Bazley's bounds for two particles on a sphere around a magnetic monopole, with dipolar repulsion

Two charged particles on a sphere that is pierced evenly by six flux quanta have H = ½(π₁² + π₂²) + V, with V = 30/r³ along the chord r, for unit radius. The π are kinetic momenta, every Landau level is kept, and there is no Zeeman term. E is the lowest level with total angular momentum 0, whose states are spatially symmetric.

Bounds are rounded outwards (lower ones down, upper ones up). Gaps come from the printed numbers.

Write the state as f(r) times the free state in the lowest Landau level. On f, H = 3 + K + V, and means ⟨…⟩ have the weight r¹³ on [0, 2]. Here Krᵏ = ¼k(k + 14) rᵏ − k(k + 12) rᵏ⁻², so Kr² = −28 + 8r² and Kr⁴ = −64r² + 18r⁴. ⟨Krᵏ⟩ = 0 and ⟨r⟩ = 28/15 give ⟨r⁻³⟩ = 7/44, ⟨r⁻¹⟩ = 7/13, ⟨r²⟩ = 7/2, ⟨r³⟩ = 112/17, ⟨r⁴⟩ = 112/9, ⟨r⁵⟩ = 448/19, ⟨r⁶⟩ = 224/5, ⟨r⁷⟩ = 256/3, ⟨r⁸⟩ = 1792/11, ⟨r⁹⟩ = 7168/23 and ⟨r¹¹⟩ = 28672/25.

K has eigenfunctions f₀ = 1, f₁ = 1 − (2/7)r² and f₂ = 1 − (9/14)r² + (45/448)r⁴, at 0, 8 and 18, and ⟨f₁²⟩ = ⟨1 − (4/7)r² + (4/49)r⁴⟩ = 1 − 2 + 64/63 = 1/63 and ⟨f₂²⟩ = ⟨1 − (9/7)r² + (963/1568)r⁴ − (405/3136)r⁶ + (2025/200704)r⁸⟩ = 1 − 9/2 + 107/14 − 81/14 + 2025/1232 = 1/1232. If P projects on the first n, Schwarz's inequality gives Bazley's V ≥ P(PV⁻¹P)⁻¹P. K plus this smaller operator is an n × n matrix with all other levels untouched, so its levels are lower bounds. V⁻¹ = r³/30 needs
⟨f₀|r³|f₀⟩ = ⟨r³⟩ = 112/17
⟨f₀|r³|f₁⟩ = ⟨r³ − (2/7)r⁵⟩ = 112/17 − 128/19 = −48/323
⟨f₁|r³|f₁⟩ = ⟨r³ − (4/7)r⁵ + (4/49)r⁷⟩ = 112/17 − 256/19 + 1024/147 = 3824/47481
⟨f₀|r³|f₂⟩ = ⟨r³ − (9/14)r⁵ + (45/448)r⁷⟩ = 112/17 − 288/19 + 60/7 = 4/2261
⟨f₁|r³|f₂⟩ = ⟨r³ − (13/14)r⁵ + (891/3136)r⁷ − (45/1568)r⁹⟩ = 112/17 − 416/19 + 1188/49 − 1440/161 = −2076/364021
⟨f₂|r³|f₂⟩ = ⟨r³ − (9/7)r⁵ + (963/1568)r⁷ − (405/3136)r⁹ + (2025/200704)r¹¹⟩ = 112/17 − 576/19 + 2568/49 − 6480/161 + 81/7 = 1307/364021.
Normalized, V⁻¹ ≈ [[0.2196, −0.03932, 0.002070], [−0.03932, 0.1691, −0.05296], [0.002070, −0.05296, 0.1474]], which is inverted before rounding.
n = 1 gives the level 30/(112/17) ≈ 4.554 < 8, so E − 3 ≥ 4.553.
For n = 2, inverting and adding K gives [[4.7513, 1.1045], [1.1045, 14.1694]], with lowest eigenvalue 9.46035 − √(4.70905² + 1.1045²) ≈ 4.624 < 18, so E − 3 ≥ 4.623.
For n = 3, inverting and adding K gives [[4.7695, 1.2257, 0.3733], [1.2257, 14.9769, 2.4888], [0.3733, 2.4888, 25.6708]], with lowest eigenvalue 4.624 < 30, so E − 3 ≥ 4.624.

From above, ⟨1/r³ − (2/7)/r⟩ = 7/44 − 2/13 = 3/572 and ⟨1/r³ − (4/7)/r + (4/49)r⟩ = 7/44 − 4/13 + 16/105 = 227/60060 give the Ritz matrix [[4.7727, 1.2489], [1.2489, 15.1434]], with lowest eigenvalue 9.95805 − √(5.18535² + 1.2489²) ≈ 4.624. Here are the bounds on E − 3, with gaps relative to V's shift of this level, about 4.62.
n | lower | upper | gap
1 | 4.553 | 4.773 | 4.8%
2 | 4.62351 | 4.62446 | 0.021%
4 | 4.62409042 | 4.62409061 | 4.1×10⁻⁶%
8 | 4.6240905253 | 4.6240905313 | 1.3×10⁻⁷%
Inner projections and Rayleigh–Ritz on 6 powers of r, odd ones included (20 ms), give 4.62409052936 ≤ E − 3 ≤ 4.62409052963. Altogether 7.62409052936 ≤ E ≤ 7.62409052963.